Bounds from the relative motion of a pair: 6 bosons in a 3D trap at coupling 3

In the 3D continuum and in oscillator units, 6 bosons have H = Σ (pᵢ² + rᵢ²)/2 + Σ 3/rᵢⱼ, with 15 pairs. Bound the lowest energy E.

Final and intermediate bounds are rounded outwards (lower ones down, upper ones up), with their coefficients rounded in the safe direction. Gaps come from the printed bounds.

1. Hall and Post's identity. Σ pᵢ² = ((Σ pᵢ)² + Σ (pᵢ − pⱼ)²)/6, and the same holds for positions. So H is the centre of mass, at 3/2, plus 1/3 of a sum over pairs of h = −∇² + r²/4 + 9/r.

2. The pair. If φu > 0 and Q = r(h − ε)(φu)/φ ≥ 0, then h ≥ ε at that angular momentum, by Barta's inequality. The polynomial u is the series solution of Q = 0, cut off and rounded down.
ε = 5.6, φ = exp(−0.115r²): Q = −ru″ − (2 − 0.46r²)u′ + (9 − 4.91r + 0.1971r³)u.
Then u = 1 + 4.5r gives Q ≥ 35.5r − 20.1r² + 0.197r³ + 0.886r⁴ ≥ r(r − 2.677)²(4.9406 + 0.886r), term by term.
ε = 5.86, φ = exp(−0.185r²): Q = −ru″ − (2 − 0.74r²)u′ + (9 − 4.75r + 0.1131r³)u.
Then u = 1 + 4.5r + 5.95r² gives Q ≥ 0.05r + 35.50r² − 19.35r³ + 0.5089r⁴ + 0.6729r⁵ ≥ r²(r − 2.855)²(4.3511 + 0.6729r), term by term.
ε = 5.99, φ = exp(−0.225r²): Q = −ru″ − (2 − 0.9r²)u′ + (9 − 4.64r + 0.0475r³)u.
Then u = 1 + 4.5r + 5.976r² + 3.079r³ gives Q ≥ 0.004r + 0.006r² + 10.786r³ − 5.7596r⁴ + 0.28386r⁵ + 0.14625r⁶ ≥ r³(r − 3.034)²(1.1713 + 0.14625r), term by term.
ε = 6.040, φ = exp(−0.245r²): Q = −ru″ − (2 − 0.98r²)u′ + (9 − 4.57r + 0.0099r³)u.
Then u = 1 + 4.5r + 5.988r² + 3.144r³ + 0.6338r⁴ gives Q ≥ 0.002r + 0.009r² + 0.00122r³ + 0.62403r⁴ − 0.35269r⁵ + 0.031125r⁶ + 0.0062746r⁷ ≥ r⁴(r − 3.0)²(0.0687 + 0.0062746r), term by term.
The first polynomial gives E ≥ 3/2 + 5·5.6 = 29.5, and the last E ≥ 3/2 + 5·6.040 = 31.7.

3. A trial state. With all 6 in exp(−r²/2), the relative motion has the oscillator energy 15/2, half of it kinetic, and Σ⟨1/rᵢⱼ⟩ = 15·√(2/π) ≤ 11.969.

4. The upper bound. Stretching only the relative coordinates by t gives ⟨H⟩ ≤ 3/2 + 15/(4t²) + 15t²/4 + 35.907/t. At t = 1.75, E ≤ 34.73.

Result: 31.7 ≤ E ≤ 34.73. Relative to the trial energy's rise above the free level, 34.73 − 9 = 25.73, the gaps are 20.3% (first polynomial) and 11.8% (last polynomial). The pair's numerical solution, which guided each ε, would raise 31.7 to 31.74 (uncertified).

Second case. 6 bosons have H = Σ (pᵢ² + rᵢ²)/2 + Σ 5/rᵢⱼ, with 15 pairs.

1. Hall and Post's identity. Σ pᵢ² = ((Σ pᵢ)² + Σ (pᵢ − pⱼ)²)/6, and the same holds for positions. So H is the centre of mass, at 3/2, plus 1/3 of a sum over pairs of h = −∇² + r²/4 + 15/r.

2. The pair.
ε = 7.6, φ = exp(−0.1r²): Q = −ru″ − (2 − 0.4r²)u′ + (15 − 7r + 0.21r³)u.
Then u = 1 + 7.5r gives Q ≥ 105r − 49.5r² + 0.21r³ + 1.57r⁴ ≥ r(r − 3.20)²(10.25 + 1.57r), term by term.
ε = 7.92, φ = exp(−0.175r²): Q = −ru″ − (2 − 0.7r²)u′ + (15 − 6.87r + 0.1275r³)u.
Then u = 1 + 7.5r + 17.6r² + 18.1r³ gives Q ≥ 0.03r + 0.525r² + 175.3r³ − 85.39r⁴ + 2.244r⁵ + 2.307r⁶ ≥ r³(r − 3.204)²(17.027 + 2.307r), term by term.
ε = 8.04, φ = exp(−0.21r²): Q = −ru″ − (2 − 0.84r²)u′ + (15 − 6.78r + 0.0736r³)u.
Then u = 1 + 7.5r + 17.6r² + 18.2r³ + 9.16r⁴ gives Q ≥ 0.12r + 1.05r² + 0.1136r³ + 60.42r⁴ − 30.04r⁵ + 1.339r⁶ + 0.6741r⁷ ≥ r⁴(r − 3.25)²(5.720 + 0.6741r), term by term.
ε = 8.112, φ = exp(−0.245r²): Q = −ru″ − (2 − 0.98r²)u′ + (15 − 6.642r + 0.0099r³)u.
Then u = 1 + 7.5r + 17.64r² + 18.51r³ + 9.753r⁴ + 2.594r⁵ + 0.2984r⁶ gives Q ≥ 0.018r + 0.015r² + 0.00942r³ + 0.02523r⁴ + 0.00417r⁵ + 0.14050r⁶ − 0.13083r⁷ + 0.025680r⁸ + 0.0029541r⁹ ≥ r⁶(r − 1.92)²(0.03702 + 0.0029541r), term by term.
The first polynomial gives E ≥ 3/2 + 5·7.6 = 39.5, and the last E ≥ 3/2 + 5·8.112 = 42.06.

3. A trial state. As in the last case.

4. The upper bound. Stretching only the relative coordinates by t gives ⟨H⟩ ≤ 3/2 + 15/(4t²) + 15t²/4 + 59.845/t. At t = 2.04, E ≤ 47.35.

Result: 42.06 ≤ E ≤ 47.35. Relative to the trial energy's rise above the free level, 47.35 − 9 = 38.35, the gaps are 20.5% (first polynomial) and 13.8% (last polynomial). The pair's numerical solution would raise 42.06 to 42.14 (uncertified).

Third case. 6 bosons have H = Σ (pᵢ² + rᵢ²)/2 + Σ 8/rᵢⱼ, with 15 pairs.

1. Hall and Post's identity. Σ pᵢ² = ((Σ pᵢ)² + Σ (pᵢ − pⱼ)²)/6, and the same holds for positions. So H is the centre of mass, at 3/2, plus 1/3 of a sum over pairs of h = −∇² + r²/4 + 24/r.

2. The pair.
ε = 10.2, φ = exp(−0.08r²): Q = −ru″ − (2 − 0.32r²)u′ + (24 − 9.72r + 0.2244r³)u.
Then u = 1 + 12r gives Q ≥ 278.2r − 112.8r² + 0.2244r³ + 2.692r⁴ ≥ r(r − 3.710)²(20.199 + 2.692r), term by term.
ε = 10.4, φ = exp(−0.13r²): Q = −ru″ − (2 − 0.52r²)u′ + (24 − 9.62r + 0.1824r³)u.
Then u = 1 + 12r + 46r² + 82r³ gives Q ≥ 2.38r + 10.8r² + 1570r³ − 659r⁴ + 8.39r⁵ + 14.9r⁶ ≥ r³(r − 3.657)²(117.36 + 14.9r), term by term.
ε = 10.56, φ = exp(−0.17r²): Q = −ru″ − (2 − 0.68r²)u′ + (24 − 9.54r + 0.1344r³)u.
Then u = 1 + 12r + 46.4r² + 83.9r³ + 81.7r⁴ gives Q ≥ 0.06r + 0.48r² + 0.1824r³ + 1333r⁴ − 551.0r⁵ + 11.27r⁶ + 10.98r⁷ ≥ r⁴(r − 3.763)²(93.905 + 10.98r), term by term.
ε = 10.73, φ = exp(−0.22r²): Q = −ru″ − (2 − 0.88r²)u′ + (24 − 9.41r + 0.0564r³)u.
Then u = 1 + 12r + 46.43r² + 84.33r³ + 83.43r⁴ + 47.73r⁵ + 15.63r⁶ gives Q ≥ 0.01r + 0.1869r³ + 0.1827r⁴ + 0.27595r⁵ + 140.74r⁶ − 59.847r⁷ + 2.6919r⁸ + 0.88153r⁹ ≥ r⁶(r − 3.85)²(9.479 + 0.88153r), term by term.
The first polynomial gives E ≥ 3/2 + 5·10.2 = 52.5, and the last E ≥ 3/2 + 5·10.73 = 55.15.

3. A trial state. As in the last case.

4. The upper bound. Stretching only the relative coordinates by t gives ⟨H⟩ ≤ 3/2 + 15/(4t²) + 15t²/4 + 95.752/t. At t = 2.36, E ≤ 63.64.

Result: 55.15 ≤ E ≤ 63.64. Relative to the trial energy's rise above the free level, 63.64 − 9 = 54.64, the gaps are 20.4% (first polynomial) and 15.5% (last polynomial). The pair's numerical solution would raise 55.15 to 55.44 (uncertified).